Spin-1 Ising chain, with J₁, J₂, L and D

An infinite chain has spins S = 0 or ±1. The energy is the sum over i of w = J₁Sᵢ₋₁Sᵢ + J₂Sᵢ₋₂Sᵢ + LSᵢ₋₂Sᵢ₋₁²Sᵢ + DSᵢ². Bound the least energy per site, E₀, over all sequences, for (J₁, J₂, L, D) = (−1, 3, −3, 2), (3, 3, −2, 2) and (−9, 3, 2, 5).

A sequence is a walk v → v′ on 9 states, the last two symbols, and w(x) is the cost of appending x. For any function u, u(v′) − u(v) telescopes, so E₀ ≥ min [w + u(v′) − u(v)] over all steps. Any cycle's mean cost is an upper bound, and the best u reaches the minimum mean cycle.

For (−1, 3, −3, 2), no step is cheaper than appending − to +0, so E₀ ≥ −3 + 2 = −1. Howard's policy iteration chooses one step p from each state, at first the cheapest. It keeps the best cycle, reroutes the states that miss it, and solves u(v) = w − (cycle mean) + u(v′) along p. The next round takes the steps of least w + u(v′). The table gives each round's p, after rerouting, and its u.

v | w(+) | w(0) | w(−) | p₁ | u₁
++ | 1 | 0 | 3 | 0 | 1/2
+0 | 5 | 0 | −1 | − | 0
+− | 3 | 0 | 1 | 0 | 1/2
0+ | 1 | 0 | 3 | 0 | 1/2
00 | 2 | 0 | 2 | + | 3
0− | 3 | 0 | 1 | 0 | 1/2
−+ | 1 | 0 | 3 | 0 | 1/2
−0 | −1 | 0 | 5 | + | 0
−− | 3 | 0 | 1 | 0 | 1/2

Round 1: repeating (−0+0) gives E₀ ≤ −1/2. Take u = u₁. Then no excess Δ = w + u(v′) − u(v) + 1/2 is negative:

v | u | Δ(+) | Δ(0) | Δ(−)
++ | 1/2 | 3/2 | 0 | 7/2
+0 | 0 | 6 | 7/2 | 0
+− | 1/2 | 7/2 | 0 | 3/2
0+ | 1/2 | 3/2 | 0 | 7/2
00 | 3 | 0 | 1/2 | 0
0− | 1/2 | 7/2 | 0 | 3/2
−+ | 1/2 | 3/2 | 0 | 7/2
−0 | 0 | 0 | 7/2 | 6
−− | 1/2 | 7/2 | 0 | 3/2

Δ vanishes along −0 → 0+ → +0 → 0− → −0, which repeats (+0−0), so E₀ = (D − J₂)/2 = −1/2. No other cycle ties. A cheapest fault, …(+0−0) ++0−0 (+0−0)…, pays 3/2 on 0+ → ++. Now vary J₂ alone. As E₀ is concave, certificates at the crossings and limits (not shown) prove the whole table.

a ground state | E₀ | range
(+) | J₂ − 2 | J₂ ≤ 2
(+0−0) | (2 − J₂)/2 | 2 ≤ J₂ ≤ 8
(++−−) | 5 − J₂ | J₂ ≥ 8

For (3, 3, −2, 2), no step is cheaper than appending − to ++, so E₀ ≥ −3 − 3 + 2 + 2 = −2.

v | w(+) | w(0) | w(−) | p₁ | u₁ | p₂ | u₂ | p₃ | u₃
++ | 6 | 0 | −2 | − | 0 | − | 0 | − | −1/3
+0 | 5 | 0 | −1 | − | 0 | − | 0 | − | 0
+− | 0 | 0 | 4 | + | 4/3 | + | 4/3 | 0 | 1
0+ | 5 | 0 | −1 | − | 1 | 0 | 2/3 | 0 | 2/3
00 | 2 | 0 | 2 | − | 3 | − | 3 | − | 3
0− | −1 | 0 | 5 | + | 1/3 | + | 1/3 | + | 1/3
−+ | 4 | 0 | 0 | 0 | 2/3 | 0 | 2/3 | 0 | 2/3
−0 | −1 | 0 | 5 | + | 2/3 | + | 1/3 | + | 1/3
−− | −2 | 0 | 6 | + | −2/3 | + | −2/3 | + | −2/3

Gaps are relative to the full range of the energy per site, from the minimum to the maximum mean cycle, 20/3.
Round 1: repeating (−+0) gives E₀ ≤ −2/3. The worst step, 0+ → +0, gives E₀ ≥ −1, a gap of 5.0%.
Round 2: repeating (−+0) gives E₀ ≤ −2/3. The worst step, +− → −0, gives E₀ ≥ 1/3 − 4/3 = −1, a gap of 5.0%.
Round 3: repeating (−+0) gives E₀ ≤ −2/3. Take u = u₃. Then no excess Δ = w + u(v′) − u(v) + 2/3 is negative:

v | u | Δ(+) | Δ(0) | Δ(−)
++ | −1/3 | 20/3 | 1 | 0
+0 | 0 | 19/3 | 11/3 | 0
+− | 1 | 1/3 | 0 | 3
0+ | 2/3 | 14/3 | 0 | 0
00 | 3 | 1/3 | 2/3 | 0
0− | 1/3 | 0 | 2/3 | 14/3
−+ | 2/3 | 11/3 | 0 | 1
−0 | 1/3 | 0 | 10/3 | 17/3
−− | −2/3 | 0 | 5/3 | 20/3

Δ vanishes along 0− → −+ → +0 → 0−, which repeats (+0−), so E₀ = (2D − J₁ − J₂)/3 = −2/3. The only other such cycle, (+−0), shares no state with it, so there is no residual entropy. Now vary L alone.

a ground state | E₀ | range
(+−) | 2 + L | L ≤ −8/3
(+0−) | −2/3 | −8/3 ≤ L ≤ −1/3
(++−−) | −1 − L | L ≥ −1/3

For (−9, 3, 2, 5), no step is cheaper than appending − to +−, so E₀ ≥ −9 − 3 − 2 + 5 = −9.

v | w(+) | w(0) | w(−) | p₁ | u₁ | p₂ | u₂
++ | 1 | 0 | 9 | 0 | 0 | 0 | 0
+0 | 8 | 0 | 2 | 0 | 0 | − | −2/3
+− | 19 | 0 | −9 | − | −9 | − | −25/3
0+ | −4 | 0 | 14 | + | −4 | + | −10/3
00 | 5 | 0 | 5 | 0 | 0 | + | 7/3
0− | 14 | 0 | −4 | − | −4 | − | −10/3
−+ | −9 | 0 | 19 | + | −9 | + | −25/3
−0 | 2 | 0 | 8 | 0 | 0 | + | −2/3
−− | 9 | 0 | 1 | 0 | 0 | 0 | 0

Gaps are relative to the full range, 59/3.
Round 1: repeating (0) gives E₀ ≤ 0. A worst step, +0 → 0−, gives E₀ ≥ 2 − 4 = −2, a gap of 10%.
Round 2: repeating (0−−0++) gives E₀ ≤ −2/3. Take u = u₂. Then no excess Δ = w + u(v′) − u(v) + 2/3 is negative:

v | u | Δ(+) | Δ(0) | Δ(−)
++ | 0 | 5/3 | 0 | 4/3
+0 | −2/3 | 6 | 11/3 | 0
+− | −25/3 | 59/3 | 25/3 | 0
0+ | −10/3 | 0 | 10/3 | 29/3
00 | 7/3 | 0 | 2/3 | 0
0− | −10/3 | 29/3 | 10/3 | 0
−+ | −25/3 | 0 | 25/3 | 59/3
−0 | −2/3 | 0 | 11/3 | 6
−− | 0 | 4/3 | 0 | 5/3

Δ vanishes along −0 → 0+ → ++ → +0 → 0− → −− → −0, which repeats (++0−−0), so E₀ = (J₁ − J₂ + 2D)/3 = −2/3. No other cycle ties. A cheapest fault, …(++0−−0) ++−−0 (++0−−0)…, pays 4/3 on ++ → +−. Now vary D alone.

a ground state | E₀ | range
(++−−) | D − 5 | D ≤ 3
(++0−−0) | (2D − 12)/3 | 3 ≤ D ≤ 6
(0) | 0 | D ≥ 6